Relaxation rate of a facilitated spin chain with a softened constraint

In equilibrium the sites of an infinite chain independently hold 0 or 1, with probabilities 2/3 and 1/3. Site i is redrawn at rate 1 if at least one of the sets {i + 1} and {i + 2} holds only 1's, and at rate 1/4 otherwise. Bound the generator's gap Δ.

All bounds are rounded outwards (lower ones down, upper ones up). The percentage width comes from the printed bounds, as does the percentage after “at least”, which is rounded down.

Minus the generator is H = Σhᵢ, where hᵢ = g(1 − average over site i), and the rate g depends on the context, which is written with a dot for that site. Comparison with independent sites gives Δ ≥ 1/4.

On 2 free sites (in parentheses) between fixed ones, the nonzero blocks of H are
(00,01,10,11)00: [[2,−1,−1,0], [−2,6,0,−4], [−2,0,3,−1], [0,−8,−2,10]]/12, characteristic polynomial x(4x − 1)(8x² − 12x + 3), eigenvalues 0, 1/4, (3 − √3)/4, (3 + √3)/4
(00,01,10,11)01: [[5,−4,−1,0], [−8,12,0,−4], [−2,0,6,−4], [0,−8,−8,16]]/12, characteristic polynomial x(x − 1)(4x² − 9x + 3), eigenvalues 0, (9 − √33)/8, 1, (9 + √33)/8
(00,01,10,11)10 (and 1 more with this spectrum): [[2,−1,−1,0], [−2,3,0,−1], [−2,0,3,−1], [0,−2,−2,4]]/3, eigenvalues 0, 1 (×2), 2

On 3 free sites, the slowest blocks of H are
(000,001,010,011,100,101,110,111)00: [[3,−1,−1,0,−1,0,0,0], [−2,10,0,−4,0,−4,0,0], [−2,0,7,−1,0,0,−4,0], [0,−8,−2,14,0,0,0,−4], [−2,0,0,0,4,−1,−1,0], [0,−8,0,0,−2,14,0,−4], [0,0,−8,0,−2,0,11,−1], [0,0,0,−8,0,−8,−2,18]]/12, characteristic polynomial x(4x − 1)(8x² − 12x + 3)(96x⁴ − 480x³ + 822x² − 560x + 119), eigenvalues 0, 1/4, (3 − √3)/4, 0.385, 1.15, …
(000,001,010,011,100,101,110,111)01: [[6,−4,−1,0,−1,0,0,0], [−8,16,0,−4,0,−4,0,0], [−2,0,10,−4,0,0,−4,0], [0,−8,−8,20,0,0,0,−4], [−2,0,0,0,7,−4,−1,0], [0,−8,0,0,−8,20,0,−4], [0,0,−8,0,−2,0,14,−4], [0,0,0,−8,0,−8,−8,24]]/12, characteristic polynomial x(x − 1)(4x² − 9x + 3)(24x⁴ − 156x³ + 345x² − 299x + 80), eigenvalues 0, (9 − √33)/8, 0.480, 1, 1.29, …

A short certificate, checked exactly, is M = 0.1{h₁,h₂} + 0.9{h₂,h₃} + {h₁,h₃} + ΣᵢΣ_P aᵢ(P) g(P) Pᵢ ≥ 0, where h = Σg(P) P, with one projector P for each context:
context | g | a₁, a₂, a₃ | g − Σa
·00 | 1/4 | −0.02, −0.07, 0.01 | 0.33
·01 | 1 | 0.6, −0.15, 0.22 | 0.33
·10 | 1 | −0.05, 0.7, 0.02 | 0.33
·11 | 1 | 0.2, 0.4, 0.07 | 0.33
The anticommutators have total weight 1 at each distance up to 2, as in H², and farther terms commute and have products ≥ 0. So the translates of M add up to at most H² − 0.33H, and Δ ≥ 0.33.

Upper bounds. A test function Σₓe^(ikx)uₓ gives Δ ≤ f/S, its Dirichlet form over its variance, per site. Below, [w] is 1 where the string w occurs and 0 elsewhere. For u = [0000] at k = 0, f sums probability × rate × |change|² over one direction of each move that contributes: 000(1→0)000 64/2187 × 1/6 × 16; 000(1→0)001 32/2187 × 1/6 × 9; 000(1→0)01 16/729 × 2/3 × 4; 000(1→0)1 8/243 × 2/3 × 1; 100(1→0)000 32/2187 × 1/6 × 9; 100(1→0)001 16/2187 × 1/6 × 4; 100(1→0)01 8/729 × 2/3 × 1; 10(1→0)000 16/729 × 1/6 × 4; 10(1→0)001 8/729 × 1/6 × 1; 1(1→0)000 8/243 × 1/6 × 1. S is the Fourier sum of the covariances at all distances, and both come from unrounded values. The best few distinct bounds from each length of string, with k the best multiple of π/2 or π/3 for each u:
u | mean | covariance at distance 0, 1, … | k | S | f | Δ ≤
[0] | 2/3 | 2/9 | 0 | 2/9 | 4/27 | 2/3
[00] | 4/9 | 20/81, 8/81 | 0 | 4/9 | 22/81 | 11/18
[10] | 2/9 | 14/81, −4/81 | π | 22/81 | 14/81 | 7/11
[000] | 8/27 | 152/729, 80/729, 32/729 | 0 | 376/729 | 190/729 | 95/188
[100] | 4/27 | 92/729, −16/729, −16/729 | π/2 | 124/729 | 68/729 | 17/31
[0000] | 16/81 | 1040/6561, 608/6561, 320/6561, 128/6561 | 0 | 3152/6561 | 1552/6561 | 97/197
[00000] | 32/243 | 0.114, 0.0704, 0.0412, 0.0217, … | 0 | 7840/19683 | 12040/59049 | 43/84
[000000] | 64/729 | 0.0801, 0.0508, 0.0313, 0.0183, … | 0 | 0.3079 | 0.1687 | 0.548
Optimizing u on 2, 3, 7, 9 sites (2, 4, 64, 256 parameters, 0.4 s) gives Δ ≤ 0.605, 0.486, 0.45919, 0.45908.

Lower bounds. Let εₘ be the least nonzero level of m consecutive terms with the worst fixed boundary. Terms more than 2 apart commute, so their products are ≥ 0, and ‖h‖ ≤ 1. Squaring the block and adding its translates, as Knabe did, then gives Δ ≥ (mεₘ − 2²)/(m − 2), which no length below makes positive. More flexibly, a semidefinite program makes Σᵢⱼhᵢhⱼ/(m − |i − j|) − γΣhᵢ/m + Y⊗1 − 1⊗Y ≥ 0 on the block, where Y acts on the excited states of m − 1 terms, within each class of strings that they connect. Over all translates Y cancels and only distant products are missing, so H² ≥ γH and Δ ≥ γ.
m | largest matrix | εₘ ≥ | that boundary | unknowns in Y | γ | seconds
3 | 8 | 1/4 | …00 | 24 | 0.364 | 0.03
4 | 16 | 1/4 | …00 | 112 | 0.430 | 0.04
5 | 32 | 1/4 | …00 | 480 | 0.4558 | 0.1
6 | 64 | 1/4 | …00 | 1984 | 0.45829 | 2
7 | 128 | 0.249999 | …00 | 8064 | 0.45892 | 84
8 | 256 | 0.249999 | …00 | – | not run | 0.1

What mattered at m = 6. Each version of that inequality is limited by a worst block state (uncertified), whose products at distance 0, 1, … add up to about the best γ, in units of its energy. With Y = 0 it has ≈0, ≈0, ≈0, ≈0, ≈0, 100% of its energy on successive terms, whereas Y forces equal shares.
version | % of its energy in the leading contexts | products by distance | γ
Y = 0 | ·00: 100 | 0.250, ≈0, ≈0, ≈0, ≈0, ≈0 | 0.249
no products beyond distance 2 | ·00: 76, ·01: 13, ·10: 9, ·11: 2 | 0.426, 0.021, −0.037 | 0.408
full | ·00: 63, ·01: 20, ·10: 13, ·11: 4 | 0.525, −0.009, −0.084, 0.017, 0.008, 0.001 | 0.45829

So 0.45892 ≤ Δ ≤ 0.45908, a width of 0.035% of the upper bound. The level ε₈ ≤ 0.250001, with ≈0, ≈0, ≈0, ≈0, ≈0, ≈0, ≈0, 100% of its energy on successive terms, lies at least 45% below Δ: the ends put it inside the bulk gap.